Klein–Gordon levels of a spinless particle in a charge screened by an exponential cloud, from both sides

In the continuum in three dimensions (ħ = c = 1, unit mass), (E − V)²ψ = (1 − ∇²)ψ with V = −0.35(1/r + 0.05)e^(−0.1r). The less singular solution is taken at r = 0. Bound the lowest positive E for ℓ = 0 and ℓ = 1. Errors are relative to the binding energy 1 − E.

Bounds are rounded outwards (lower ones down, upper ones up). Errors come from the printed numbers.

In each sector, and for any φ(r), completing a square gives 1 − ∇² ≥ M = 1 + φ′ + (2ℓ + 2)φ/r − φ². A solution needs (E − V)² ≥ M somewhere, and V ≤ 0, so E ≥ inf L with L = V + √M. From above, a trial energy E < 1 is at or above the level once ⟨(E − V)²⟩ ≥ 1 + ⟨p²⟩ in some state, so any reduced radial function u gives E ≤ ⟨V⟩ + √(1 + ⟨p²⟩ − ⟨V²⟩ + ⟨V⟩²). From a simple start, and with coefficients from convex optimization, each step adds the term that does best and can be rounded and proved in interval arithmetic, with near ties going to the shorter formula. A few of the others, picked by rank, are compared with it, using unrounded and uncertified optima. The tables give L at a few radii, the lower bound's error, and the time to round and prove it. Errors are measured from the middle of a validated node count's interval.

Take ℓ = 0. As V ≥ −0.35/r, N = ½ + √(0.25 − 0.1225) ≈ 0.857071 gives E ≥ N/√(N² + 0.1225) ≥ 0.9257 (30%).
1. With φ = 0.18/r + 0.357, M = 0.1476/r² + 0.58548/r + 0.872551 and L ≥ 0.9341, tightest at r ≈ 0.89 and ∞.
2. Adding 1/(10 + r) removes 84% of the error. That gain would be 96% as large with e^(−0.1r) and 40% with e^(−2r). With φ = 0.143/r + 0.336 + 0.5/(10 + r), M = 0.122551/r² + 0.575904/r + 0.887104 + 0.857/(r(10 + r)) − 0.336/(10 + r) − 0.75/(10 + r)² and L ≥ 0.9415, tightest at r ≈ 2.0.
3. Adding r e^(−0.1r) removes 98% of the error. That gain would be 99.6% as large with e^(−0.2r) and 40% with r/(0.25 + r²). With φ = 0.14293/r + 0.333 + 0.45/(10 + r) + 0.00404r e^(−0.1r), φ′ + 2φ/r = 0.14293/r² + 0.666/r + 0.45(20 + r)/(r(10 + r)²) + 0.000404(30 − r)e^(−0.1r) and L ≥ 0.942898, tightest at r ≈ 0.85 and 4.7.
4. Adding r/√(25 + r²) removes 48% of the error. That gain would be 52% as large with r e^(−r) and 10% with r/(0.01 + r²). With φ = 0.14293/r + 0.338 + 0.399/(10 + r) + 0.0048r e^(−0.1r) − 0.00535r/√(25 + r²), φ′ + 2φ/r = 0.14293/r² + 0.676/r + 0.399(20 + r)/(r(10 + r)²) + 0.00048(30 − r)e^(−0.1r) − 0.00535(75 + 2r²)/(25 + r²)^(3/2) and L ≥ 0.94291, tightest at r ≈ 1.5 and 5.9.
A node count gives 0.94292278 < E < 0.94292279.
step | L(0.3) | L(1.3) | L(3) | L(5.6) | L(10) | error | time
1 | 0.9637 | 0.9358 | 0.9418 | 0.9452 | 0.9464 | 15% | 50 ms
2 | 0.9499 | 0.9421 | 0.9419 | 0.9438 | 0.9458 | 2.5% | 0.1 s
3 | 0.942947 | 0.942905 | 0.942911 | 0.942906 | 0.943192 | 0.043% | 0.2 s
4 | 0.942918 | 0.942911 | 0.942920 | 0.942911 | 0.943072 | 0.022% | 0.3 s
u = r e^(−0.43r) has ⟨p²⟩ = 0.1849, ⟨V⟩ ≈ −0.13336 and ⟨V²⟩ ≈ 0.04038, so the root is about 1.07810 and E ≤ 0.9448 (3.3%). u = r^0.86 e^(−0.377r) has ⟨p²⟩ ≈ 0.19740139, ⟨V⟩ ≈ −0.13631765 and ⟨V²⟩ ≈ 0.05121780, so the root is about 1.07924330 and E ≤ 0.9429257 (0.0051%). The Schrödinger level, near 0.95573 with its rest mass, is too high by about 22%.

Take ℓ = 1. As V ≥ −0.35/r, N = ½ + √(2.25 − 0.1225) ≈ 1.95860 gives E ≥ N/√(N² + 0.1225) ≥ 0.9844 (953%).
1. With φ = 0.8/r + 0.094, M = 1.76/r² + 0.2256/r + 0.991164 and L ≥ 0.99557, tightest at r ≈ 7.6 and ∞.
2. Adding e^(−0.02r) removes 98% of the error. That gain would be 98% as large with r/√(2500 + r²). With φ = 0.042/r + 0.044 + 0.1391e^(−0.02r), M = 0.124236/r² + 0.172304/r + 0.998064 + 0.5447156e^(−0.02r)/r − 0.0150228e^(−0.02r) − 0.01934881e^(−0.04r) and L ≥ 0.99846, tightest at r ≈ 10 and 34.
3. Adding r e^(−0.1r) removes 92% of the error. That gain would be 90% as large with e^(−0.2r). With φ = 0.046/r + 0.04892 + 0.1242e^(−0.02r) + 0.001543r e^(−0.1r), φ′ + 4φ/r = 0.138/r² + 0.19568/r + 0.002484(200/r − 1)e^(−0.02r) + 0.0001543(50 − r)e^(−0.1r) and L ≥ 0.9985143, tightest at r ≈ 12 and 29.
A node count gives 0.99851901 < E < 0.99851902.
step | L(4) | L(9.2) | L(17) | L(28) | L(50) | error | time
1 | 1.00552 | 0.99594 | 0.99829 | 0.99891 | 0.99802 | 199% | 40 ms
2 | 0.999316 | 0.998467 | 0.998497 | 0.998473 | 0.998545 | 4.0% | 0.1 s
3 | 0.9985155 | 0.9985163 | 0.9985159 | 0.9985145 | 0.9985764 | 0.32% | 0.2 s
u = r² e^(−0.15r) has ⟨p²⟩ = 9/400 = 0.0225, ⟨V⟩ = −5103/409600 ≈ −0.012458 and ⟨V²⟩ = 0.000341334, so the root is about 1.011095 and E ≤ 0.99864 (8.2%). u = r^1.73 e^(−0.126r) has ⟨p²⟩ ≈ 0.0213754, ⟨V⟩ ≈ −0.0119624 and ⟨V²⟩ ≈ 0.0003579, so the root is about 1.0105249 and E ≤ 0.998563 (3.0%).

Without the node counts, the best bounds above put the step from one of these levels to the next between 0.055588 and 0.055653.